He₃⁴⁺ as a symmetric line: a lower bound from the local energy of a Jastrow function, built term by term from a shortlist

Two electrons move around these fixed nuclei, with positions (x, y, z) in bohr:
  1: charge 2 at (0, 0, 0)
  2: charge 2 at (0, 0, 1.4)
  3: charge 2 at (0, 0, −1.4)
E is the ground-state energy. In atomic units, without the constant repulsion between the nuclei, H = −∇²/2 + V, where ∇ acts on the coordinates of both electrons, u is the distance between them, and V is 1/u plus the sum over electrons and nuclei of −(charge)/(distance). Write Δ for ∇².
A variational calculation with many Gaussians gives −8.989, a little above E (computed). The task is to prove a lower bound without a basis set.

Terms that are alike share a coefficient, and are written as sums:
  Σ is over all the nuclei
  Σ_A is over nucleus 1
  Σ_B is over nuclei 2 and 3
  Σ_L is over the pair (2, 3), 2.8 apart
Inside a sum, a is an electron's distance from the first nucleus and b from the second. So |∇a| = 1 and Δa = 2/a, and c = ∇a·∇b is the cosine of the angle between the directions to the two nuclei. Also r² = x² + y² + z². A term for one electron stands for its sum over both.
Terms for both electrons depend on u and, inside a sum, on the electrons' distances a₁ and a₂ from the nucleus, on Hylleraas's coordinates s = a₁ + a₂ and t = a₁ − a₂, and on the scalar product h of their positions measured from it. In those terms p = a₁a₂, and c is instead h/p, the cosine of the angle between the electrons. Then
  |∇s|² = 2, |∇t|² = 2, |∇u|² = 2, |∇h|² = (s² + t²)/2, ∇s·∇t = 0, ∇s·∇u = s(1 − c)/u, ∇s·∇h = sc, ∇t·∇u = t(1 + c)/u, ∇t·∇h = −tc, ∇u·∇h = −u, Δs = 2s/p, Δt = −2t/p, Δu = 4/u, Δh = 0.

The local energy of φ = exp(−S) is
  W = Hφ/φ = V + ΔS/2 − |∇S|²/2.
For any state ψ, integration by parts gives ⟨ψ|H − W|ψ⟩ = ∫|∇ψ − ψ∇φ/φ|²/2 ≥ 0, so E ≥ inf W (Barta's inequality). Here S must be finite inside the region. It may have cusps, but no kink across a surface, which would add a delta function to W. W is concave in the coefficients of S, so optimizing them is a convex problem with one constraint for each configuration, and only a few constraints are active. Adding a multiple of f to S changes W at the rate Δf/2 − ∇S·∇f. It can raise the best bound by at most its coefficient times the sum of these rates, weighted by the active constraints' Lagrange multipliers. Limits are for ε → 0⁺. Where W diverges, the constraint is that its leading coefficient is not negative, and the rates are those of that coefficient. The rates use the printed coefficients. Multipliers and optimized values are only computed. The multipliers add up to 1, apart from those where W diverges, and negligible ones are left out. “Proved” means that W ≥ the bound was verified for all configurations by interval arithmetic on boxes, with 1/r as a coordinate far away, and with each pole bounded through its coefficient. In six dimensions that is costly, so only the last S is proved. To keep it affordable, the optimization holds the coefficient of each pole at a nucleus above 0.024, and that of 1/u above 0.15. The proved bound is rounded down, and the gaps and the final percentage come from the printed energies.

Start with S = α Σ_A(a) + β Σ_B(a), a product of orbitals on all the nuclei. W's poles at the nuclei must not be negative, so α ≥ 2 and β ≥ 2. But far away all the ∇a are parallel, so |∇S|² tends to at least 72, and the best bound is only −36. S needs each cusp only near its own nucleus.

The first new term comes from a scan of logarithms and reciprocals of sums over the nuclei, with constants sized from the charges and the variational calculation. Every candidate in turn is added, with all the coefficients roughly optimized, and one is picked by how much of the gap to the computed E it closes, with a penalty for its length. The other candidates shown are sampled afterwards, favouring those that gain, but leaving out any that beat it or nearly tie.

Round 1. About 40 candidates are tried for a term γf, including these:
  f = ln(1.5 Σ_A(exp(−1.5a)) + Σ_B(exp(−1.5a))).
  f = ln(Σ(1/(2 + a²))), for which, with m for the sum, ∇m = Σ((−2a/(2 + a²)²)∇a), Δm = Σ(8a²/(2 + a²)³ − 6/(2 + a²)²) and Δf = Δm/m − |∇m|²/m².
  f = ln(Σ(exp(−2.5a))), for which, with m for the sum, ∇m = Σ((−2.5 exp(−2.5a))∇a), Δm = Σ((6.25 − 5/a) exp(−2.5a)) and Δf = Δm/m − |∇m|²/m².
  f = ln(Σ(exp(−4a))), for which, with m for the sum, ∇m = Σ((−4 exp(−4a))∇a), Δm = Σ((16 − 8/a) exp(−4a)) and Δf = Δm/m − |∇m|²/m².
With all the coefficients optimized again:
  f | best γ | bound
  ln(1.5 Σ_A(exp(−1.5a)) + Σ_B(exp(−1.5a))) | −1.5 | −9.5
  ln(Σ(1/(2 + a²))) | no gain (meaning under about 1% of what is left to gain)
  ln(Σ(exp(−2.5a))) | −0.73 | −10.1
  ln(Σ(exp(−4a))) | −0.39 | −11.5
Keep ln(1.5 Σ_A(exp(−1.5a)) + Σ_B(exp(−1.5a))), so that S = α Σ_A(a) + β Σ_B(a) + γ ln(1.5 Σ_A(exp(−1.5a)) + Σ_B(exp(−1.5a))).
Refined further, the optimum has γ ≈ −1.54, β ≈ 0.0968 and α ≈ 0.0382, and before rounding gives inf W ≈ −9.47 (computed), which leaves a gap of 0.48 to the computed E.
At the optimum, the active constraints are:
  (1) electron 1 at (0.6, 0, −0.3), 0.67 from nucleus 1; electron 2 at (−0.6, 0, 0.3), 0.67 from nucleus 1; u ≈ 1.3: multiplier 1
  (2) electron 1 at (ε, 0, 0), on nucleus 1; electron 2 at (−1, 0, 6), 4.7 from nucleus 2; u ≈ 6.1: εW → α − 1.29γ − 2 (to three digits), multiplier 0.92
  (3) electron 1 at (ε, 0, 1.4), on nucleus 2; electron 2 at (0.1, 0, −1.6), 0.22 from nucleus 3; u ≈ 3.0: εW → β − 1.25γ − 2 (to three digits), multiplier 0.44

Later terms often gain nothing until others are there, so a larger search, which is not shown, first makes a shortlist. From about 240 simple terms, sized in the same way, it adds many to S, picking each to reduce the mean square of W's shortfall below a goal near the computed E. It then drops the least useful of them until eight are left, and repeats the adding and dropping twice more.
The later rounds go back to the S of round 1, and only decide in what order to add these terms, and when to stop. Each optimizes roughly with every unused one, then fully with the three that look best, and keeps the best of those. Their pairs are tried too, and the best pair is kept instead if it does clearly better and none of the three gains much alone. Only then are the pairs shown, without near-ties. A few other terms are drawn at random for comparison. They are never kept, and are left out if they nearly tie with the best of the three, or beat it.

Round 2. The shortlist has eight candidates for a term δf, and these look best:
  f = Σ_A(u²/(0.5 + s)³), Δf = Σ_A(12/(0.5 + s)³ − 12s(1 − c)/(0.5 + s)⁴ − 6su²/(p(0.5 + s)⁴) + 24u²/(0.5 + s)⁵).
  f = Σ_B(u²/(3 + s)), Δf = Σ_B(12/(3 + s) − 4s(1 − c)/(3 + s)² − 2su²/(p(3 + s)²) + 4u²/(3 + s)³).
  f = u/(2 + u), Δf = 4/(u(2 + u)) − 8/(2 + u)² + 4u/(2 + u)³.
Others, for comparison:
  f = Σ_A(t²/(3 + s + u)²), Δf = Σ_A(4/(3 + s + u)² − 4t²/(p(3 + s + u)²) − 8t²(2 + c)/(u(3 + s + u)³) − 4st²/(p(3 + s + u)³) + 12st²(1 − c)/(u(3 + s + u)⁴) + 24t²/(3 + s + u)⁴).
  f = Σ_B(u²/(0.5 + s)), Δf = Σ_B(12/(0.5 + s) − 4s(1 − c)/(0.5 + s)² − 2su²/(p(0.5 + s)²) + 4u²/(0.5 + s)³).
  f = Σ_B(t²/((1 + s)(1 + u))), Δf = Σ_B(4/((1 + s)(1 + u)) − 4t²/(p(1 + s)(1 + u)) − 4t²(2 + c)/(u(1 + s)(1 + u)²) + 4t²/((1 + s)(1 + u)³) − 2st²/(p(1 + s)²(1 + u)) + 2st²(1 − c)/(u(1 + s)²(1 + u)²) + 4t²/((1 + s)³(1 + u))).
With all the coefficients optimized again:
  f | rates at (1), (2), (3) | weighted sum | best δ | bound
  Σ_A(u²/(0.5 + s)³) | −0.67, −0.059, 0 | −0.72 | −0.18 | −9.40
  Σ_B(u²/(3 + s)) | −1.5, 0, −0.25 | −1.6 | −0.052 | −9.40
  u/(2 + u) | −0.53, 0, 0 | −0.53 | −0.49 | −9.33
  Σ_A(t²/(3 + s + u)²) | 0.062, −0.074, 0 | −0.0061 | no gain
  Σ_B(u²/(0.5 + s)) | −2.5, 0, −0.73 | −2.8 | −0.029 | −9.40
  Σ_B(t²/((1 + s)(1 + u))) | 0.233, 0, −0.516 | 0.0060 | no gain
Keep u/(2 + u), so that S = α Σ_A(a) + β Σ_B(a) + γ ln(1.5 Σ_A(exp(−1.5a)) + Σ_B(exp(−1.5a))) + δu/(2 + u).
Refined further, the optimum has δ ≈ −0.498, γ ≈ −1.54, β ≈ 0.129 and α ≈ 0.0593, and before rounding gives inf W ≈ −9.33 (computed), which leaves a gap of 0.34.
At the optimum, the active constraints are:
  (1) electron 1 at (0.36, 0, −0.01), 0.36 from nucleus 1; electron 2 at (0.46, 0, 1.38), 0.46 from nucleus 2; u ≈ 1.4: multiplier 0.47
  (2) electron 1 at (0.41, 0, −0.14), 0.43 from nucleus 1; electron 2 at (0.44, 0, 1.36), 0.44 from nucleus 2; u ≈ 1.5: multiplier 0.4
  (3) electron 1 at (0.44, 0, 1.35), 0.44 from nucleus 2; electron 2 at (0.42, 0.01, −0.18), 0.46 from nucleus 1; u ≈ 1.5: multiplier 0.13

Round 3. The shortlist has seven candidates for a term ηf, and these look best:
  f = 1/Σ(a), for which, with m for the sum, ∇m = Σ((1)∇a), Δm = Σ(2/a) and Δf = 2|∇m|²/m³ − Δm/m².
  f = Σ_B(u²/(3 + s)).
  f = Σ(t²/(1 + u)²), Δf = Σ(4/(1 + u)² − 4t²/(p(1 + u)²) − 8t²(2 + c)/(u(1 + u)³) + 12t²/(1 + u)⁴).
Others, for comparison:
  f = Σ_A(h/(0.5 + s)), Δf = Σ_A(−2hs/(p(0.5 + s)²) − 2sc/(0.5 + s)² + 4h/(0.5 + s)³).
  f = Σ_A(h²/(3 + s)⁴), Δf = Σ_A((s² + t²)/(3 + s)⁴ − 8h²s/(p(3 + s)⁵) − 16hsc/(3 + s)⁵ + 40h²/(3 + s)⁶).
With all the coefficients optimized again:
  f | rates at (1), (2), (3) | weighted sum | best η | bound
  1/Σ(a) | 0.063, 0.097, 0.10 | 0.081 | 0.54 | −9.30
  Σ_B(u²/(3 + s)) | 1.4, 1.0, 0.91 | 1.2 | 0.026 | −9.30
  Σ(t²/(1 + u)²) | −0.91, −0.71, −0.67 | −0.80 | −0.10 | −9.27
  Σ_A(h/(0.5 + s)) | −0.83, −0.44, −0.36 | −0.61 | −0.060 | −9.30
  Σ_A(h²/(3 + s)⁴) | 0.0030, 0.0040, 0.0041 | 0.0035 | 3.6 | −9.32
Keep Σ(t²/(1 + u)²), so that S = α Σ_A(a) + β Σ_B(a) + γ ln(1.5 Σ_A(exp(−1.5a)) + Σ_B(exp(−1.5a))) + δu/(2 + u) + η Σ(t²/(1 + u)²).
Refined further, the optimum has η ≈ −0.0995, δ ≈ −0.733, γ ≈ −1.5, β ≈ 0.144 and α ≈ 0.0858, and before rounding gives inf W ≈ −9.273 (computed), which leaves a gap of 0.28.
At the optimum, the active constraints are:
  (1) electron 1 at (0.2, 0.39, 0.04), 0.44 from nucleus 1; electron 2 at (0.45, 0, 1.34), 0.45 from nucleus 2; u ≈ 1.4: multiplier 0.98
  (2) electron 1 at (0, 0, 1.7), 0.30 from nucleus 2; electron 2 at (0, 0, −1.7), 0.30 from nucleus 3; u ≈ 3.4: multiplier 0.02
  (3) electron 1 at (ε, 0, 0), on nucleus 1; electron 2 at (1/ε, 0, 0.1/ε), far away: εW → α − 1.29γ − 2 (to three digits), multiplier 0.21

Round 4. The shortlist has six candidates for a term ζf, and these look best:
  f = 1/Σ(a).
  f = Σ_B(t²u/(0.5 + s)³), Δf = Σ_B(4t²(2 + c)/(u(0.5 + s)³) + 4u/(0.5 + s)³ − 4t²u/(p(0.5 + s)³) + 6st²(c − 1)/(u(0.5 + s)⁴) − 6st²u/(p(0.5 + s)⁴) + 24t²u/(0.5 + s)⁵).
  f = Σ_A(u²/(0.5 + s)³).
Others, for comparison:
  f = Σ_A(t²/(1 + u)²), Δf = Σ_A(4/(1 + u)² − 4t²/(p(1 + u)²) − 8t²(2 + c)/(u(1 + u)³) + 12t²/(1 + u)⁴).
  f = Σ_A(t²/(1 + s + u)²), Δf = Σ_A(4/(1 + s + u)² − 4t²/(p(1 + s + u)²) − 8t²(2 + c)/(u(1 + s + u)³) − 4st²/(p(1 + s + u)³) + 12st²(1 − c)/(u(1 + s + u)⁴) + 24t²/(1 + s + u)⁴).
  f = Σ_A(t²/(0.5 + s)²), Δf = Σ_A(4/(0.5 + s)² − 4t²/(p(0.5 + s)²) − 4st²/(p(0.5 + s)³) + 12t²/(0.5 + s)⁴).
  f = ln(Σ(1/(0.3 + a)²)), for which, with m for the sum, ∇m = Σ((−2/(0.3 + a)³)∇a), Δm = Σ(6/(0.3 + a)⁴ − 4/(a(0.3 + a)³)) and Δf = Δm/m − |∇m|²/m².
With all the coefficients optimized again:
  f | rates at (1), (2), (3) | weighted sum | best ζ | bound
  1/Σ(a) | 0.12, 0.41, −0.13 | 0.099 | 0.62 | −9.241
  Σ_B(t²u/(0.5 + s)³) | 0.52, −1.5, 0 | 0.48 | 0.088 | −9.247
  Σ_A(u²/(0.5 + s)³) | 0.35, 0.086, 0 | 0.34 | 0.064 | −9.255
  Σ_A(t²/(1 + u)²) | 0.019, 0.10, 0 | 0.021 | no gain
  Σ_A(t²/(1 + s + u)²) | 0.055, 0.033, 0 | 0.055 | no gain
  Σ_A(t²/(0.5 + s)²) | 0.39, 0.13, 0 | 0.38 | 0.053 | −9.259
  ln(Σ(1/(0.3 + a)²)) | 3.3, 1.7, −6.3 | 1.9 | 0.0034 | −9.270
Keep 1/Σ(a), so that S = α Σ_A(a) + β Σ_B(a) + γ ln(1.5 Σ_A(exp(−1.5a)) + Σ_B(exp(−1.5a))) + δu/(2 + u) + η Σ(t²/(1 + u)²) + ζ/Σ(a).
Refined further, the optimum has ζ ≈ 0.617, η ≈ −0.0987, δ ≈ −0.685, γ ≈ −1.53, β ≈ 0.147 and α ≈ 0.133, and before rounding gives inf W ≈ −9.241 (computed), which leaves a gap of 0.25.
At the optimum, the active constraints are:
  (1) electron 1 at (−0.56, 0, 1.52), 0.57 from nucleus 2; electron 2 at (0.52, 0, −0.3), 0.60 from nucleus 1; u ≈ 2.1: multiplier 0.71
  (2) electron 1 at (0.01, 0, 0.26), 0.26 from nucleus 1; electron 2 at (0.25, 0, 1.12), 0.38 from nucleus 2; u ≈ 0.89: multiplier 0.29
  (3) electron 1 at (ε, 0, 1.4), on nucleus 2; electron 2 at (0.9/ε, 0, 0.4/ε), far away: εW → β − 1.25γ − 0.0567ζ − 2 (to three digits), multiplier 0.1
  (4) electron 1 at (ε, 0, 0), on nucleus 1; electron 2 at (1/ε, 0, 0.1/ε), far away: εW → α − 1.29γ − 0.128ζ − 2 (to three digits), multiplier 0.096

Round 5. The shortlist has five candidates for a term κf, and these look best:
  f = Σ_B(t²u/(0.5 + s)³).
  f = Σ_B(u²/(3 + s)).
  f = Σ_A(u²/(0.5 + s)³).
Others, for comparison:
  f = ln(Σ(exp(−4a))).
  f = Σ(t²/(2 + u)), Δf = Σ(4/(2 + u) − 4t²/(p(2 + u)) − 4t²(2 + c)/(u(2 + u)²) + 4t²/(2 + u)³).
  f = Σ_B(h/(0.5 + s)²), Δf = Σ_B(−4hs/(p(0.5 + s)³) − 4sc/(0.5 + s)³ + 12h/(0.5 + s)⁴).
With all the coefficients optimized again:
  f | rates at (1), (2), (3), (4) | weighted sum | best κ | bound
  Σ_B(t²u/(0.5 + s)³) | 0.22, 0.89, 0, 0 | 0.41 | 0.066 | −9.222
  Σ_B(u²/(3 + s)) | −2.7, 3.3, −1.0, 0 | −1.1 | −0.016 | −9.231
  Σ_A(u²/(0.5 + s)³) | −0.17, 1.2, 0, 0 | 0.23 | 0.060 | −9.229
  ln(Σ(exp(−4a))) | 3.9, −11, −4.0, −4.0 | −1.2 | −0.0073 | −9.236
  Σ(t²/(2 + u)) | 0.17, 1.5, −2.0, −2.0 | 0.16 | no gain
  Σ_B(h/(0.5 + s)²) | 0.62, −0.68, 0, 0 | 0.24 | 0.078 | −9.229
Some pairs, as κf + νg:
  f | g | best κ, ν | bound
  Σ_B(t²u/(0.5 + s)³) | Σ_A(u²/(0.5 + s)³) | 0.072, 0.057 | −9.210
  Σ_B(t²u/(0.5 + s)³) | Σ_B(u²/(3 + s)) | 0.064, −0.018 | −9.207
Keep Σ_B(t²u/(0.5 + s)³) and Σ_B(u²/(3 + s)), so that S = α Σ_A(a) + β Σ_B(a) + γ ln(1.5 Σ_A(exp(−1.5a)) + Σ_B(exp(−1.5a))) + δu/(2 + u) + η Σ(t²/(1 + u)²) + ζ/Σ(a) + κ Σ_B(t²u/(0.5 + s)³) + ν Σ_B(u²/(3 + s)).
Refined further, the optimum has ν ≈ −0.0187, κ ≈ 0.065, ζ ≈ 0.851, η ≈ −0.112, δ ≈ −0.66, γ ≈ −1.55, β ≈ 0.159 and α ≈ 0.138, and before rounding gives inf W ≈ −9.207 (computed), which leaves a gap of 0.22.
At the optimum, the active constraints are:
  (1) electron 1 at (−0.08, 0.55, −0.22), 0.60 from nucleus 1; electron 2 at (0.72, 0, 1.47), 0.72 from nucleus 2; u ≈ 1.9: multiplier 0.65
  (2) electron 1 at (−0.07, 0, 0.26), 0.27 from nucleus 1; electron 2 at (0.37, 0, 1.12), 0.46 from nucleus 2; u ≈ 0.97: multiplier 0.35
  (3) electron 1 at (ε, 0, 1.4), on nucleus 2; electron 2 at (0.5, 0, 0), 0.50 from nucleus 1; u ≈ 1.5: εW → β − 1.25γ − 0.481η − 0.0567ζ − 1.2κ − 0.11ν − 2 (to three digits), multiplier 0.38
  (4) electron 1 at (ε, 0, 0), on nucleus 1; electron 2 at (1/ε, 0, 0.1/ε), far away: εW → α − 1.29γ − 0.128ζ − 2 (to three digits), multiplier 0.13

Round 6. The shortlist has three candidates for a term τf:
  f = Σ_A(u²/(0.5 + s)³).
  f = Σ_L((a − b)²), Δf = Σ_L(12 − 4a/b − 4b/a − 4c).
  f = Σ_L(ln(1 + ab)), Δf = Σ_L(2a/(b(1 + ab)) + 2b/(a(1 + ab)) + 2c/(1 + ab) − a²/(1 + ab)² − b²/(1 + ab)² − 2abc/(1 + ab)²).
Others, for comparison:
  f = Σ_A(u³/(0.5 + s)³), Δf = Σ_A(24u/(0.5 + s)³ − 18su(1 − c)/(0.5 + s)⁴ − 6su³/(p(0.5 + s)⁴) + 24u³/(0.5 + s)⁵).
  f = Σ(t²/(1 + u)), Δf = Σ(4/(1 + u) − 4t²/(p(1 + u)) − 4t²(2 + c)/(u(1 + u)²) + 4t²/(1 + u)³).
  f = Σ_B(1/((2 + a₁²)(2 + a₂²))).
With all the coefficients optimized again:
  f | rates at (1), (2), (3), (4) | weighted sum | best τ | bound
  Σ_A(u²/(0.5 + s)³) | 0.046, 0.90, 0, 0 | 0.34 | 0.084 | −9.184
  Σ_L((a − b)²) | 3.04, 0.829, −5.60, 0 | 0.14 | no gain
  Σ_L(ln(1 + ab)) | −1.7, 0.92, 2.8, 0 | 0.28 | 0.082 | −9.193
  Σ_A(u³/(0.5 + s)³) | −0.16, 1.7, 0, 0 | 0.49 | 0.052 | −9.190
  Σ(t²/(1 + u)) | 0.70, 1.6, −1.2, −2 | 0.30 | no gain
  Σ_B(1/((2 + a₁²)(2 + a₂²))) | 0.099, −0.29, 0, 0 | −0.037 | −0.39 | −9.199
Keep Σ_A(u²/(0.5 + s)³), so that S = α Σ_A(a) + β Σ_B(a) + γ ln(1.5 Σ_A(exp(−1.5a)) + Σ_B(exp(−1.5a))) + δu/(2 + u) + η Σ(t²/(1 + u)²) + ζ/Σ(a) + κ Σ_B(t²u/(0.5 + s)³) + ν Σ_B(u²/(3 + s)) + τ Σ_A(u²/(0.5 + s)³).
Refined further, the optimum has τ ≈ 0.0835, ν ≈ −0.023, κ ≈ 0.0646, ζ ≈ 0.859, η ≈ −0.13, δ ≈ −0.818, γ ≈ −1.53, β ≈ 0.164 and α ≈ 0.163, and before rounding gives inf W ≈ −9.184 (computed), which leaves a gap of 0.20.
The search went on, but no later round gained much on its own, so the rest of the shortlist is left unused, although the whole of it had given a higher bound.

With the coefficients rounded one at a time, optimizing the rest again, and with room left for the interval arithmetic,
  S = 0.154 Σ_A(a) + 0.168 Σ_B(a) − 1.532 ln(1.5 Σ_A(exp(−1.5a)) + Σ_B(exp(−1.5a))) − 0.85u/(2 + u) − 0.14 Σ(t²/(1 + u)²) + 0.8/Σ(a) + 0.07 Σ_B(t²u/(0.5 + s)³) − 0.02 Σ_B(u²/(3 + s)) + 0.08 Σ_A(u²/(0.5 + s)³)
is proved to give E ≥ −9.2. Without the electrons' repulsion the energy would be −9.975 (computed), so the bound recovers about 79% of what the repulsion adds.